Bounding an observable with 2-RDM conditions: 6 electrons in 7 orbitals of nitryl fluoride

Nitryl fluoride (FNO₂, SMILES F[N+](=O)[O-], with its heavy atoms numbered from the left). It lies in the yz plane. Bond lengths in Å: N–O3, N–O4 1.15. We keep 6 electrons in 7 localized RHF/6-31G orbitals, and freeze the other 26. Filled in the mean field: 1 = πx(N–O3), 2 = p(O3), 3 = p(O4). Empty: 4 = πx*(O3–N–O4), 5 = outer p(O3), 6 = outer px(O3), 7 = outer p(O4). Outer orbitals lie beyond the valence shells.

H = Σ h_pq E_pq + ½ Σ (pq|rs)(E_pq E_rs − δ_qr E_ps), where E_pq = a_p†a_q + b_p†b_q, and a and b annihilate up and down electrons. Our bounds are for this finite model, defined by these rounded integrals, with h_pq = h_qp, (pq|rs) = (qp|rs) = (rs|pq) and all others zero. Repulsion integrals under 8 were replaced by their mean field. All energies are in millihartree.
h11 = −3112, h22 = −3120, h33 = −2523, h44 = −2589, h55 = −1487, h66 = −1488, h77 = −1000, h14 = −181, h16 = 444, h23 = −38, h25 = 460, h27 = −29, h35 = −35, h37 = 249, h46 = 213, h57 = −65
(11|11) = 626, (11|22) = 607, (11|33) = 295, (11|44) = 502, (11|55) = 512, (11|66) = 557, (11|77) = 266, (22|22) = 733, (22|33) = 265, (22|44) = 455, (22|55) = 605, (22|66) = 563, (22|77) = 244, (33|33) = 733, (33|44) = 455, (33|55) = 245, (33|66) = 238, (33|77) = 607, (44|44) = 557, (44|55) = 391, (44|66) = 409, (44|77) = 390, (55|55) = 545, (55|66) = 500, (55|77) = 229, (66|66) = 557, (66|77) = 221, (77|77) = 549
(12|12) = 28, (14|14) = 147, (15|15) = 12, (16|16) = 103, (24|24) = 12, (25|25) = 129, (26|26) = 15, (34|34) = 12, (37|37) = 129, (46|46) = 55, (56|56) = 26
(11|14) = 101, (11|16) = −126, (11|25) = −130, (11|35) = 8, (11|37) = −22, (11|46) = −87, (22|14) = 138, (22|16) = −138, (22|23) = −12, (22|25) = −177, (22|27) = 8, (22|35) = 14, (22|37) = −14, (22|46) = −104, (22|57) = −13, (33|14) = −91, (33|16) = −24, (33|23) = −12, (33|25) = −12, (33|27) = 14, (33|37) = −176, (33|46) = 25, (33|57) = 15, (44|14) = −43, (44|16) = −86, (44|25) = −77, (44|37) = −78, (44|46) = −20, (55|14) = 111, (55|16) = −98, (55|23) = −9, (55|25) = −119, (55|35) = 11, (55|37) = −9, (55|46) = −78, (55|57) = −11, (66|14) = 135, (66|16) = −104, (66|23) = −8, (66|25) = −117, (66|35) = 9, (66|37) = −11, (66|46) = −88, (66|57) = −10, (77|14) = −70, (77|16) = −18, (77|23) = −10, (77|25) = −8, (77|27) = 12, (77|37) = −119, (77|46) = 19, (77|57) = 14
(12|24) = 15, (12|26) = −8, (12|56) = 22, (14|16) = −56, (14|23) = −12, (14|25) = −62, (14|35) = 8, (14|37) = 25, (14|46) = −69, (14|57) = −10, (15|26) = 13, (16|25) = 89, (16|46) = 65, (23|25) = 8, (23|37) = 8, (24|56) = 12, (25|46) = 61, (26|45) = 8, (37|46) = −10

We want two-sided bounds on A = m2n6, a charge correlation of p(O3) and outer px(O3), in the lowest singlet. Which conditions matter for it? The variational 2-RDM (two-electron reduced density matrix) lower bound, or bootstrap, is a semidefinite program. Its unknowns are the one- and two-body moments (expectation values), and it minimizes ⟨H⟩ under conditions that the true state meets. The moments that it finds, the minimizer, need not be those of any state. They can be taken real, and averaged over spin rotations and the changes of orbitals' signs that leave H unchanged. We start with the sum rules ⟨N⟩ = 6, ⟨E_pq N⟩ = 6⟨E_pq⟩ and ⟨S²⟩ = 0, and with ⟨O†O⟩ ≥ 0 for every O that removes two electrons (the P condition), adds two (Q) or moves one (G). To bound A, we minimize ⟨A⟩ or ⟨−A⟩ instead, with the ceiling ⟨H⟩ ≤ −10861.18, which is just above the energy of multireference CISD (up to two electrons moved from 2220000 or 0222000). We build several such CI states with the help of the exact eigenvector, and pick one with a small error. At each step we try further conditions, going on to larger ones, up to a limit, if none gains much. We shortlist them by their results, and from that list keep the cheapest that narrows the range at least half as much as the best. Tables also give the gain in the energy bound.

For orbital 1, say, α1 = a1†a1, β1 = b1†b1, α1′ = 1 − α1, n1 = E11, m1 = 2 − n1, S1 is its spin, and s1 and d1 project on single and double occupation. A configuration lists the number of electrons in each orbital. We compare with a trial state, here the lowest singlet eigenvector, at −10861.522. Its main configurations, with their weights rounded down, are 2220000 96.4%, 0222000 2.0%, 1120110 0.23%, 1121100 0.23%, 2200002 0.22%, 1221000 0.19%. Numbers are computed in floating point unless they are called proved. Proved bounds are rounded outwards. Unproved energies and gains can be off by 1 in their last digit, as we round them so that they add up. Working uses the printed numbers, an expectation value given without working uses the unrounded moments, and a 0 may be a small number rounded.

The trial state has ⟨A⟩ = 0.00265. Adding λA to H, made Hermitian, would change its energy by λ⟨A⟩ − ½χλ² to second order, with χ = 0.00221 per hartree. So actual states with a small extra energy g can shift ⟨A⟩ by about √(2χg). P, Q and G bound the energy by −10864.058, which is g = 2.878 below the ceiling, and that suggests a range of ±0.00357. Diagonalizing H + λA for all λ shows that actual singlet states within that g shift it by −0.00230 and +0.00651 at most.

Step 1. The range is 0.00042 to 0.01428, a width of 0.01386. We always look at the end that is further from the trial state's value. Here that is the upper end, the minimizer of ⟨−A⟩. We show a few of the moments, rounded, in units of 10⁻⁴. We mostly pick ones that differ a lot from the trial state's, or that A or a test below depends on.
moment | meaning | trial state | minimizer
d6 | outer px(O3) doubly occupied | 8 | 46
m1m3 | holes in πx(N–O3) times holes in p(O4) | 12 | 178
m2n6 | holes in p(O3) times electrons in outer px(O3) | 27 | 143
m3n4 | holes in p(O4) times electrons in πx*(O3–N–O4) | 18 | 202
m3n7 | holes in p(O4) times electrons in outer p(O4) | 100 | 119
S2·S6 | spin correlation of p(O3) and outer px(O3) | 3 | 11
E61² | a pair from πx(N–O3) to outer px(O3) | −559 | −853
Against the trial state, the minimizer changes the terms of H that move no electrons by +10.88. Among the others, it saves most on moving a pair from πx(N–O3) to outer px(O3) (−3.03), then two electrons from πx(N–O3) and p(O3) to outer p(O3) and outer px(O3) (−2.05), then a pair from πx(N–O3) to πx*(O3–N–O4) (−1.69).
With K = n4 + n5 + n6 + n7 electrons excited, ⟨K(K − 1)⟩/⟨K⟩ would be 1 for double excitations alone. It is 1.00 in the trial state and 1.55 in the minimizer, whose excitations come in larger bunches.

To find the numbered tests, we scan thousands of simple inequalities at the minimizer, and pick a few that it breaks, favouring short ones with a large estimated gain. For contrast, we sometimes add one that it meets.

(1) The spin of p(O3) can couple to outer px(O3) only while that holds one electron, and S2·S6 is −¾ in a singlet and ¼ in a triplet. So S2·S6 ≤ ¼ s6.
⟨¼ s6 − S2·S6⟩ = ¼(26) − 11 = −4.5, which is impossible. The trial state gives 7.5.

Erdahl's T2 condition is ⟨O†O + OO†⟩ ≥ 0 for any sum O of products of a creator followed by two annihilators. The three-body terms cancel.
(2) This tests the spins and occupations of πx(N–O3), p(O4) and outer p(O4) with the T2 operators u = b1†a3b7 and v = b1†b3a7, writing (u,v) for ⟨u†v + vu†⟩.
(u,u) = ⟨β1′α3β7 + β1α3′β7′⟩ = ⟨α3′ − β1′α3′ + β1′β7 − α3′β7⟩ = 56 − 45 + 3 − 28 = −14, which is already impossible
(v,v) = ⟨β1′β3α7 + β1β3′α7′⟩ = ⟨β3′ − β1′β3′ + β1′α7 − β3′α7⟩ = 56 − 44 + 2 − 28 = −14, which is already impossible
(u,v) = ⟨−a3†b7†b3a7⟩ = −4
For O = u + v, (O,O) = −14 + (−14) + 2(−4) = −36, which is impossible. The trial state gives 3.8.

(3) X = α4 + α7 − α3′ takes integer values, so X(X − 1) ≥ 0.
⟨½X(X − 1)⟩ = ⟨α3′ − α3′α4 − α3′α7 + α4α7⟩ = 56 − 51 − 31 + 3 = −23, which is impossible. The trial state gives 0.3.

T1 is like T2, but for products of three annihilators. Braces limit O to some orbitals. Three sets in braces give the orbitals for each of O's three factors. Doublet or quartet limits O to that spin. We can ask that a few orbitals have a positive reduced density matrix, with only the electron numbers and spins that the other orbitals can complete. Its higher moments are new unknowns, shared with any other condition on those orbitals. The Brillouin conditions are ⟨[H, E_pq]⟩ = 0, which holds in any eigenstate.
A condition's cost is its number of Lagrange multipliers: one for an equation or inequality, and r(r + 1)/2 for each spin block with r rows, which makes 3724 for P, Q and G.
To search for good orbitals for a type of condition, we estimate the gains of many choices for the end that we look at, solve with up to three of the most promising, and list the best for that end. Other candidates may just take the orbitals of a numbered test. In all we solve with 15 conditions, and list 10.
condition | cost | energy gain | least ⟨A⟩ | greatest ⟨A⟩ | width
(3) alone | 1 | 0.333 | 0.00058 | 0.01288 | 0.01230
(2) alone | 1 | 0.108 | 0.00052 | 0.01372 | 0.01320
density matrix of {2,6} | 15 | 0.000 | 0.00042 | 0.01422 | 0.01380
Brillouin conditions | 21 | 0.000 | 0.00047 | 0.01428 | 0.01381
(1) for every choice of orbitals | 42 | 0.001 | 0.00042 | 0.01422 | 0.01380
density matrix of {1,4,6} | 105 | 0.364 | 0.00048 | 0.01155 | 0.01107
(2) for every choice of orbitals | 105 | 0.239 | 0.00057 | 0.01357 | 0.01300
density matrix of {3,4,7} | 105 | 0.437 | 0.00064 | 0.01263 | 0.01199
T1 on {1,2,4,6} | 220 | 0.409 | 0.00047 | 0.01048 | 0.01001
quartet T2 on {1,2,4,6}†{1,3,4,6}{2,3,4,6} | 820 | 0.208 | 0.00048 | 0.01144 | 0.01096
The Brillouin conditions close 0% of the energy gap, and under 1% of the range. We keep the density matrix of {1,4,6}.

Step 2. We look at the upper end, the minimizer of ⟨−A⟩.
moment | meaning | trial state | minimizer
m1m3 | holes in πx(N–O3) times holes in p(O4) | 12 | 118
m1n6 | holes in πx(N–O3) times electrons in outer px(O3) | 92 | 159
m2n6 | holes in p(O3) times electrons in outer px(O3) | 27 | 116
m3n4 | holes in p(O4) times electrons in πx*(O3–N–O4) | 18 | 147
E61² | a pair from πx(N–O3) to outer px(O3) | −559 | −765
⟨K(K − 1)⟩/⟨K⟩ is 1.40, against 1.00 in the trial state.

(4) X = α1′ + α2′ − α6 takes integer values, so X(X − 1) ≥ 0.
⟨½X(X − 1)⟩ = ⟨α6 + α1′α2′ − α1′α6 − α2′α6⟩ = 52 + 10 − 47 − 25 = −10, which is impossible. The trial state gives 6.8.

(5) This tests the amplitude for moving a pair from πx(N–O3) to p(O4) with the T2 operators u = a1†a3a7 and v = b3†b1a7.
(u,u) = ⟨α1′α3α7 + α1α3′α7′⟩ = ⟨α3′ − α1′α3′ + α1′α7 − α3′α7⟩ = 43 − 29 + 5 − 30 = −11, which is already impossible
(v,v) = ⟨β1β3′α7 + β1′β3α7′⟩ = ⟨β1′ − β1′β3′ − β1′α7 + β3′α7⟩ = 287 − 29 − 7 + 26 = 277
(u,v) = ⟨a3†b3†b1a1⟩ = 39
For O = 7u − v, (O,O) = 49(−11) + 277 − 14(39) = −808, which is impossible. The trial state gives 139.

A triangle inequality says that the probabilities of an occupation pattern on three spin orbitals and of its opposite have a nonnegative sum.
We solve with 17 conditions, and list 10.
condition | cost | energy gain | least ⟨A⟩ | greatest ⟨A⟩ | width
(4) alone | 1 | 0.000 | 0.00048 | 0.01112 | 0.01064
(5) alone | 1 | 0.145 | 0.00058 | 0.01096 | 0.01038
Brillouin conditions | 21 | 0.000 | 0.00053 | 0.01154 | 0.01101
density matrix of {1,3,7} | 105 | 0.323 | 0.00067 | 0.01067 | 0.01000
density matrix of {1,2,6} | 105 | 0.042 | 0.00048 | 0.01047 | 0.00999
quartet T1 on {1,2,3,4,5,6} | 210 | 0.428 | 0.00077 | 0.01022 | 0.00945
quartet T2 on {1,2,3,7} | 300 | 0.263 | 0.00065 | 0.01079 | 0.01014
all triangle inequalities | 728 | 0.387 | 0.00071 | 0.01043 | 0.00972
T2 on {1,4,6}†{2,5}{1,4,6} | 837 | 0.356 | 0.00066 | 0.00998 | 0.00932
density matrix of {1,3,4,7} | 902 | 0.680 | 0.00079 | 0.00957 | 0.00878
We keep quartet T1 on {1,2,3,4,5,6}.

Step 3. We look at the upper end, the minimizer of ⟨−A⟩.
moment | meaning | trial state | minimizer
d5 | outer p(O3) doubly occupied | 20 | 28
m1m3 | holes in πx(N–O3) times holes in p(O4) | 12 | 116
m2n6 | holes in p(O3) times electrons in outer px(O3) | 27 | 102
m3n4 | holes in p(O4) times electrons in πx*(O3–N–O4) | 18 | 123
E51E62 | electrons from πx(N–O3) to outer p(O3) and from p(O3) to outer px(O3) | 320 | 193
⟨K(K − 1)⟩/⟨K⟩ is 1.46, against 1.00 in the trial state.

(6) W = 2 S2·S5 + S5·S6 vanishes unless outer p(O3) has an unpaired electron. If only orbital 2 has one too, W ≥ −3/2, and if only 6 has, W ≥ −¾. If both have, W is ¾ in the quartet and −¾ ± ½√3 in the doublets. So, rounding down, W ≥ −(13/8) s5.
⟨(13/8) s5 + 2 S2·S5 + S5·S6⟩ = (13/8)(55) + 2(−41) + (−13) ≈ −5.6, which is impossible. The trial state gives 5.4.

(7) Let T = S2 + S3 + S7, the spin of p(O3), p(O4) and outer p(O4), and X = s2 − s3 − s7. If just 2 is singly occupied, X = 1 and a spin is left over, so T² ≥ ¾. Otherwise X ≤ 0. So T² ≥ ¾X.
⟨T² − ¾X⟩ = ⟨(3/2) s3 + (3/2) s7 + 2 S2·S3 + 2 S2·S7 + 2 S3·S7⟩ = (3/2)(19) + (3/2)(9) + 2(−7) + 2(−5) + 2(−6) = 6, so it holds. The trial state gives 12.

(8) X = β4 + α7 − α3′ takes integer values, so X(X − 1) ≥ 0.
⟨½X(X − 1)⟩ = ⟨α3′ − α3′β4 − α3′α7 + β4α7⟩ = 41 − 33 − 29 + 12 = −9, which is impossible. The trial state gives 0.3.

The stability condition is ⟨[O†, [H, O]]⟩ ≥ 0 for every combination O of the E_pq, which keeps N and S and so can't lower the energy.
We solve with 18 conditions, and list 10. From a long list like this one we also drop some at random, but never the best of all for that end.
condition | cost | energy gain | least ⟨A⟩ | greatest ⟨A⟩ | width
(8) alone | 1 | 0.034 | 0.00077 | 0.00995 | 0.00918
(6) alone | 1 | 0.000 | 0.00077 | 0.01017 | 0.00940
(7) alone | 1 | 0.000 | 0.00077 | 0.01022 | 0.00945
Brillouin conditions | 21 | 0.001 | 0.00083 | 0.01018 | 0.00935
density matrix of {2,5,6} | 105 | 0.020 | 0.00077 | 0.00998 | 0.00921
(8) for every choice of orbitals | 105 | 0.034 | 0.00079 | 0.00995 | 0.00916
T2 on {1,4,6}†{2,5}{1,4,6} | 837 | 0.244 | 0.00082 | 0.00925 | 0.00843
T1 on {1,2,4,5,6} | 875 | 0.404 | 0.00086 | 0.00852 | 0.00766
density matrix of {1,2,5,6} | 902 | 0.495 | 0.00086 | 0.00804 | 0.00718
stability condition | 1225 | 0.000 | 0.00077 | 0.01022 | 0.00945
We keep T1 on {1,2,4,5,6}.

Step 4. We look at the upper end, the minimizer of ⟨−A⟩.
moment | meaning | trial state | minimizer
m1m3 | holes in πx(N–O3) times holes in p(O4) | 12 | 103
m2n6 | holes in p(O3) times electrons in outer px(O3) | 27 | 85
m3n4 | holes in p(O4) times electrons in πx*(O3–N–O4) | 18 | 120
S2·S5 | spin correlation of p(O3) and outer p(O3) | −36 | −44
E61E52 | electrons from πx(N–O3) to outer px(O3) and from p(O3) to outer p(O3) | −957 | −1106
⟨K(K − 1)⟩/⟨K⟩ is 1.43, against 1.00 in the trial state.

(9) W = 5 S2·S5 − 3 S1·S5 vanishes unless outer p(O3) has an unpaired electron. If only orbital 2 has one too, W ≥ −15/4, and if only 1 has, W ≥ −¾. If both have, W is ½ in the quartet and −4 or 3 in the doublets. So W ≥ −4 s5.
⟨4 s5 + 5 S2·S5 − 3 S1·S5⟩ = 4(61) + 5(−44) − 3(11) = −9, which is impossible. The trial state gives 9.4.

(10) This tests the amplitude for moving an electron from πx*(O3–N–O4) to outer px(O3) with the T1 operators u = a3a4a7 and v = a3a6a7.
(u,u) = ⟨α3α4α7 + α3′α4′α7′⟩ = ⟨α3′ − α3′α4 − α3′α7 + α4α7⟩ = 37 − 29 − 30 + 19 = −3, which is already impossible
(v,v) = ⟨α3α6α7 + α3′α6′α7′⟩ = ⟨α3′ − α3′α6 − α3′α7 + α6α7⟩ = 37 − 5 − 30 + 5 = 7
(u,v) = ⟨−a6†a4α3′ + a6†a4α7⟩ = −2 + (−1) = −3
For O = 3u + v, (O,O) = 9(−3) + 7 + 6(−3) = −38, which is impossible. The trial state gives 4.6.

T2′ extends T2 by letting each of its two squares add its own single annihilators, on any of the same orbitals, to O.
We solve with 19 conditions, and list 10.
condition | cost | energy gain | least ⟨A⟩ | greatest ⟨A⟩ | width
(9) alone | 1 | 0.000 | 0.00086 | 0.00850 | 0.00764
T1 on {3}{7}{4,6} | 13 | 0.014 | 0.00086 | 0.00829 | 0.00743
Brillouin conditions | 21 | 0.001 | 0.00091 | 0.00846 | 0.00755
(9) for every choice of orbitals | 210 | 0.000 | 0.00086 | 0.00850 | 0.00764
T1 on {2,3}{1,4,7}{1,4,6,7} | 543 | 0.179 | 0.00093 | 0.00794 | 0.00701
T2 on {2,3,5,7}†{1,4}{2,5} | 664 | 0.022 | 0.00086 | 0.00831 | 0.00745
density matrix of {3,4,6,7} | 902 | 0.223 | 0.00095 | 0.00781 | 0.00686
density matrices of {1,2,4,5} and {1,3,4,6} | 1804 | 0.171 | 0.00093 | 0.00784 | 0.00691
T2′ on {1,2,3,4,5,7}†{4,7}{1,3,4,5} | 6156 | 0.183 | 0.00093 | 0.00806 | 0.00713
all of T1 | 6958 | 0.506 | 0.00104 | 0.00696 | 0.00592
We keep all of T1.

Step 5. We look at the upper end, the minimizer of ⟨−A⟩. The unit is now 10⁻⁵.
moment | meaning | trial state | minimizer
m2 | holes in p(O3) | 899 | 1218
m2n6 | holes in p(O3) times electrons in outer px(O3) | 265 | 696
m3n7 | holes in p(O4) times electrons in outer p(O4) | 1000 | 1058
n6n7 | electrons in outer px(O3) times electrons in outer p(O4) | 3 | 105
E61E52 | electrons from πx(N–O3) to outer px(O3) and from p(O3) to outer p(O3) | −9565 | −11133
⟨K(K − 1)⟩/⟨K⟩ is 1.18, against 1.00 in the trial state.

(11) X = α3′ + β6 − α7 takes integer values, so X(X − 1) ≥ 0.
⟨½X(X − 1)⟩ = ⟨α7 + α3′β6 − α3′α7 − β6α7⟩ = 288 + 20 − 287 − 29 = −8, which is impossible. The trial state gives 0.8.

We solve with 10 conditions, and list 7.
condition | cost | energy gain | least ⟨A⟩ | greatest ⟨A⟩ | width
(11) alone | 1 | 0.000 | 0.00104 | 0.00695 | 0.00591
Brillouin conditions | 21 | 0.000 | 0.00110 | 0.00690 | 0.00580
density matrix of {3,6,7} | 105 | 0.004 | 0.00105 | 0.00695 | 0.00590
density matrices of {1,2,5}, {2,3,7}, {2,5,7} and {3,6,7} | 420 | 0.023 | 0.00105 | 0.00687 | 0.00582
T1 on {1,2,3,4,5,6} | 2695 | 0.000 | 0.00104 | 0.00696 | 0.00592
T2 on {1,2,4,5,6}†{2,5}{1,2,4,5,6} | 3870 | 0.068 | 0.00105 | 0.00673 | 0.00568
T2′ on {1,2,4,5,6}†{2,4,5,6}{1,2,4,5,6} | 9790 | 0.233 | 0.00110 | 0.00596 | 0.00486
We keep T2′ on {1,2,4,5,6}†{2,4,5,6}{1,2,4,5,6}.

Step 6. We look at the upper end, the minimizer of ⟨−A⟩. The unit is now 10⁻⁴.
moment | meaning | trial state | minimizer
m2 | holes in p(O3) | 90 | 116
m2n6 | holes in p(O3) times electrons in outer px(O3) | 27 | 60
m3n4 | holes in p(O4) times electrons in πx*(O3–N–O4) | 18 | 52
E62² | a pair from p(O3) to outer px(O3) | −108 | −377
E61E52 | electrons from πx(N–O3) to outer px(O3) and from p(O3) to outer p(O3) | −957 | −1142

We solve with 9 conditions, and list 7.
condition | cost | energy gain | least ⟨A⟩ | greatest ⟨A⟩ | width
Brillouin conditions | 21 | 0.008 | 0.00115 | 0.00589 | 0.00474
quartet T1 | 630 | 0.000 | 0.00110 | 0.00596 | 0.00486
all triangle inequalities | 728 | 0.002 | 0.00110 | 0.00596 | 0.00486
stability condition | 1225 | 0.000 | 0.00110 | 0.00596 | 0.00486
density matrices of {1,3,4,7} and {2,3,5,7} | 1804 | 0.099 | 0.00115 | 0.00571 | 0.00456
quartet T2 on {1,2,3,4,5,6} | 4095 | 0.025 | 0.00112 | 0.00589 | 0.00477
T2′ on {1,2,3,4,5,6,7}†{1,3,7}{1,2,3,4,7} | 15057 | 0.124 | 0.00119 | 0.00573 | 0.00454
We keep the density matrices of {1,3,4,7} and {2,3,5,7}.

For comparison, we add whole conditions to P, Q and G in place of ours.
condition | cost | energy gap | width | width with the Brillouin conditions too
all of T1 | 6958 | 0.853 | 0.00616 | 0.00604
all of T2′ | 74781 | 0.048 | 0.00293 | 0.00285

For the conditions that we kept, the Lagrange multipliers write A and −A as constants plus terms with nonnegative expectation values (sum-of-squares certificates, too long to print). Rounding them and the trial state, checking in exact arithmetic and rounding the result outwards proves 0.00115 ≤ ⟨A⟩ ≤ 0.00572.